Handy–Bessis bounds for a linear rotor in the potential 25 cos θ + 3 cos⁶θ, with M = 1

A linear rigid rotor at an angle θ to a field has H = J² + V, with V = 25 cos θ + 3 cos⁶θ, in units of its rotational constant. Its angular momentum about the field is M = 1, and J is not truncated. Bound the lowest level of this sector, E₀.

Bounds, including derived ones, are rounded outwards (lower ones down, upper ones up). Widths and widening factors come from the printed numbers.

Let z = cos θ, with a prime for d/dz. The lowest state has no node, so μₜ = ∫zᵗ Gψ dz, with G = (1 − z²)^(1/2), are the moments of a positive measure. For a test function Gh, (H − E)Gh = GR with
  R = (z² − 1)h″ + 4zh′ + (3z⁶ + 25z + 2 − E)h.
At E = E₀, ∫GRψ dz = 0. Taking h = zᵗ gives
  3μₜ₊₆ + 25μₜ₊₁ + [(t + 1)(t + 2) − E]μₜ − t(t − 1)μₜ₋₂ = 0
With μ₀ = 1, in terms of E, μ₁, μ₂, μ₃ and μ₄,
  μ₆ = (−2 + E − 25μ₁)/3
  μ₇ = (−6μ₁ + Eμ₁ − 25μ₂)/3
  μ₈ = (2 − 12μ₂ + Eμ₂ − 25μ₃)/3
  μ₉ = (6μ₁ − 20μ₃ + Eμ₃ − 25μ₄)/3

Their Hankel matrix must be positive, also when weighted by 1 − z². For instance,
  μ₄μ₆ − μ₅² = (−2μ₄ + Eμ₄ − 25μ₁μ₄ − 3μ₅²)/3 ≥ 0
  μ₆μ₈ − μ₇² = (−4 + 2E − 50μ₁ + 24μ₂ − 14Eμ₂ + E²μ₂ + 50μ₃ − 25Eμ₃ − 36μ₁² + 12Eμ₁² − E²μ₁² + 25Eμ₁μ₂ + 625μ₁μ₃ − 625μ₂²)/9 ≥ 0
Where that fails, some h has R > 0, which the integral above forbids at E₀. At E = −13,
  h = z² + 0.3z + 0.24
  h′ = 2z + 0.3
  h″ = 2
  R = 3z⁸ + 0.9z⁷ + 0.72z⁶ + 25z³ + 32.5z² + 11.7z + 1.6
R is positive for −1 < z < 1, with minimum 0.22 at z ≈ −0.995. As h > 0 too, the local energy E + R/h exceeds E, and E₀ > −13 (Barta).
At E = −10.74,
  h = z⁴ − z³ + 1.1z² − 0.62z + 0.19
  h′ = 4z³ − 3z² + 2.2z − 0.62
  h″ = 12z² − 6z + 2.2
  R = 3z¹⁰ − 3z⁹ + 3.3z⁸ − 1.86z⁷ + 0.57z⁶ + 25z⁵ + 15.74z⁴ − 3.24z³ − 2.486z² + 0.3712z + 0.2206
R is positive for −1 < z < 1, with minimum 0.033 at z ≈ −0.751. Also h > 0, so E₀ > −10.74.
At E = −10.2,
  h = −z⁴ + 5z³ − 2z² + 2z − 0.26
  h′ = −4z³ + 15z² − 4z + 2
  h″ = −12z² + 30z − 4
  R = −3z¹⁰ + 15z⁹ − 6z⁸ + 6z⁷ − 0.78z⁶ − 25z⁵ + 84.8z⁴ + 101z³ + 17.6z² − 4.1z + 0.828
R is positive for −1 < z < 1, with minimum 0.26 at z ≈ −0.608. Here h changes sign at z ≈ 0.143. Kept only where h < 0, so that hR < 0, the test function is a trial state of energy below E, so E₀ < −10.2.
At E = −10.5,
  h = z⁶ + z⁵ − 2z⁴ + 2z³ − 2.1z² + 1.46z − 0.3
  h′ = 6z⁵ + 5z⁴ − 8z³ + 6z² − 4.2z + 1.46
  h″ = 30z⁴ + 20z³ − 24z² + 12z − 4.2
  R = 3z¹² + 3z¹¹ − 6z¹⁰ + 6z⁹ − 6.3z⁸ + 29.38z⁷ + 90.6z⁶ + 2.5z⁵ − 61z⁴ − 11.5z³ + 13.25z² + 4.59z + 0.45
R is positive for −1 < z < 1, with minimum 0.022 at z ≈ −0.651. Here h changes sign at z ≈ 0.318, so E₀ < −10.5.
The table has the best bounds found as more moments are used, each with an exactly checked h. Diagonalization guides the search for E. The interval's width is relative to the first excitation energy in this sector, E₁ − E₀ ≈ 12.3.

moments up to | matrix size | E₀ | width | seconds
z⁶ | 4 | [−20.1, 30.3] | 4.1 | 0.03
z⁸ | 5 | [−12.6, −5.0] | 0.62 | 0.03
z¹⁰ | 6 | [−10.71, −10.35] | 0.029 | 0.03
z¹² | 7 | [−10.67, −10.54] | 0.011 | 0.03
z¹⁴ | 8 | [−10.6160, −10.6083] | 6.3×10⁻⁴ | 0.03
z¹⁶ | 9 | [−10.61211, −10.61164] | 3.8×10⁻⁵ | 0.05
z²⁰ | 11 | [−10.6118318, −10.6118294] | 2.0×10⁻⁷ | 0.09

With moments up to z¹⁰: leaving out the matrix weighted by 1 − z² widens the interval to [−10.71, −8.1], by a factor of 7.3.

E₀ is concave in the coefficient of z⁶ in V, with slope ⟨z⁶⟩. The same method gives E₀ ≥ −10.84923 at 2 and E₀ ≥ −10.38084 at 4. The chords to E₀ ≤ −10.6118294 at 3 put ⟨z⁶⟩ in [0.2309, 0.2375], and diagonalization gives 0.2342.

Let E* be the lowest level for M = 2. With test functions (1 − z²) h,
  R = (z² − 1)h″ + 6zh′ + (3z⁶ + 25z + 6 − E)h
  3μₜ₊₆ + 25μₜ₊₁ + [(t + 2)(t + 3) − E]μₜ − t(t − 1)μₜ₋₂ = 0
  μ₆ = (−6 + E − 25μ₁)/3
  μ₇ = (−12μ₁ + Eμ₁ − 25μ₂)/3
  μ₈ = (2 − 20μ₂ + Eμ₂ − 25μ₃)/3
At E = −3.3,
  h = z⁴ − 1.4z³ + 1.7z² − 1.14z + 0.375
  h′ = 4z³ − 4.2z² + 3.4z − 1.14
  h″ = 12z² − 8.4z + 3.4
  R = 3z¹⁰ − 4.2z⁹ + 5.1z⁸ − 3.42z⁷ + 1.125z⁶ + 25z⁵ + 10.3z⁴ − 4.12z³ − 0.89z² + 0.333z + 0.0875
R is positive for −1 < z < 1, with minimum 0.026 at z ≈ −0.214. Also h > 0, so E* > −3.3.
At E = −2.9,
  h = −z⁴ + 4z³ − 3z² + 2.64z − 0.66
  h′ = −4z³ + 12z² − 6z + 2.64
  h″ = −12z² + 24z − 6
  R = −3z¹⁰ + 12z⁹ − 9z⁸ + 7.92z⁷ − 1.98z⁶ − 25z⁵ + 55.1z⁴ + 56.6z³ + 9.3z² − 1.164z + 0.126
R is positive for −1 < z < 1, with minimum 0.015 at z ≈ −0.474. Here h changes sign at z ≈ 0.321, so E* < −2.9.
Moments up to z²⁰ put E* in [−3.2033464, −3.2033446], and E* − E₀ in [7.4084830, 7.4084872].